How much charge puts NC¹²⁺'s 2pπ level at −12.5?

An electron in ℝ³ has H = −½Δ − λ(7/r_A + 6/r_B) in atomic units, with A and B fixed 0.2 apart. 2pπ is the lowest level with axial angular momentum 1. We enclose the coupling λ at which its energy is −12.5.

Bounds are rounded outwards (lower ones down, upper ones up), and the denominator ⟨P·WP⟩ is rounded down. Gaps come from the printed bounds.

Put ξ = (r_A+r_B)/0.2, η = (r_B−r_A)/0.2 and ψ = (x+iy)e^(−0.5ξ)P(ξ,η), with AB along z. Times 2r_Ar_B, the equation becomes LP = λWP, with W = 2.6ξ + 0.2η ≥ 2.4 and
LP = −(ξ²−1)(P_ξξ − P_ξ) − 4ξ(P_ξ − 0.5P) − (1−η²)(P_ηη − 0.25P) + 4ηP_η.
L is symmetric for the weight [(ξ²−1)(1−η²)]e^(−ξ), under which ξ and η are independent, with ⟨ξ⟩ = 7/2, ⟨ξ²⟩ = 15, ⟨ξ³⟩ = 155/2, ⟨ξ⁴⟩ = 473, ⟨η²⟩ = 1/5, ⟨η⁴⟩ = 3/35, ⟨η⁶⟩ = 1/21 and ⟨η⁸⟩ = 1/33.

λ is the lowest eigenvalue of this problem, and Temple's bound needs a floor ρ under the second. The values of 1/λ are the eigenvalues of the attraction relative to −½Δ + 12.5. For one charge Z they are (1/5)Z times 1/2 (once), 1/3, 1/4, …, from hydrogen's levels at m = 1. By Weyl's inequality, the sum's second is at most A's second plus B's first. So 1/λ₂ ≤ (7/5)(1/3) + (6/5)(1/2), and ρ = 15/16 will do. Adding the two top ones already gives λ ≥ 10/13.

L acts as
L(1) = 0.25 + 2ξ − 0.25η²,
L(ξ) = −1 − 3.75ξ + 3ξ² − 0.25ξη²,
L(η) = 4.25η + 2ξη − 0.25η³,
L(η²) = −2 + 10.25η² + 2ξη² − 0.25η⁴,
so P = 100 + ξ + 4η + 3η² has LP = 18 + 196.25ξ + 17η + 3ξ² + 8ξη + 5.75η² + 5.75ξη² − η³ − 0.75η⁴ and WP = 260ξ + 20η + 2.6ξ² + 10.6ξη + 0.8η² + 7.8ξη² + 0.6η³.
Then ⟨P·LP⟩/⟨P·WP⟩ ≈ 79251.000/100209.97, the mean, is between 0.790849 and 0.79085, so λ ≤ 0.79085. The residual f = LP − 0.79WP is
18 − 9.15ξ + 1.2η + 0.946ξ² − 0.374ξη + 5.118η² − 0.412ξη² − 1.474η³ − 0.75η⁴.
Averaged over η, f² is about 360.52 − 350.34ξ + 121.14ξ² − 17.468ξ³ + 0.89492ξ⁴, and its exact coefficients give ⟨f²⟩ ≤ 21.1. The variance is at most ⟨f²/W⟩/⟨P·WP⟩, and W ≥ 2.4 puts that under 21.1/(2.4×100209.97) ≤ 8.78×10⁻⁵. Temple's bound, mean − variance/(ρ − mean), is λ ≥ 0.790849 − 8.78×10⁻⁵/(15/16 − 0.79085) ≥ 0.79025.

Goerisch's device recovers what W ≥ 2.4 wastes: for any polynomial w, ⟨f²/W⟩ ≤ 2⟨fw⟩ − ⟨Ww²⟩ + ⟨(f−Ww)²⟩/2.4. From 8.80 at w = 0, the best w of degrees (0,1) in ξ and η gives 8.71 (λ ≥ 0.790256), (1,2) gives 7.36 (λ ≥ 0.790348), (1,4) gives 7.35 (λ ≥ 0.790348), (2,6) gives 4.38 (λ ≥ 0.790550) and (4,8) gives 3.14 (λ ≥ 0.790635).

At w = 0, dropping any term but the 100 from 100 + ξ + 4η + 3η² leaves [0.7884, 0.7911] without ξ, [0.7888, 0.7910] without 4η and [0.7893, 0.7909] without 3η².

Lehmann's method maximizes Temple's bound over all P of given degrees in ξ and η, still with ρ = 15/16. The small w has the same degrees as P, and the large w, which the gap refers to, one more in ξ and two more in η. Each row raises whichever degree turns out to help more.
degrees | λ ≥ (small w) | λ ≥ (large w) | λ ≤ | gap/λ | time
(0,0) | 0.7866 | 0.7892 | 0.7913 | 0.27% | 1 ms
(1,0) | 0.7881 | 0.7899 | 0.7911 | 0.15% | 3 ms
(1,1) | 0.78950 | 0.79031 | 0.79088 | 0.072% | 4 ms
(1,2) | 0.79039 | 0.79058 | 0.79085 | 0.034% | 7 ms
(2,2) | 0.790693 | 0.790743 | 0.790825 | 0.010% | 10 ms
(3,2) | 0.790776 | 0.790792 | 0.790821 | 0.0037% | 20 ms
(4,2) | 0.790803 | 0.790809 | 0.790821 | 0.0015% | 40 ms
(5,2) | 0.7908126 | 0.7908151 | 0.7908199 | 0.00061% | 60 ms

By scaling, charges 7 and 6 at the distance 0.2λ have the energy (−12.5)/λ². By the virial theorem, distance times energy falls as they part, so NC¹²⁺ at 0.2 has 2pπ below (−12.5)/0.79082 ≤ −15.80.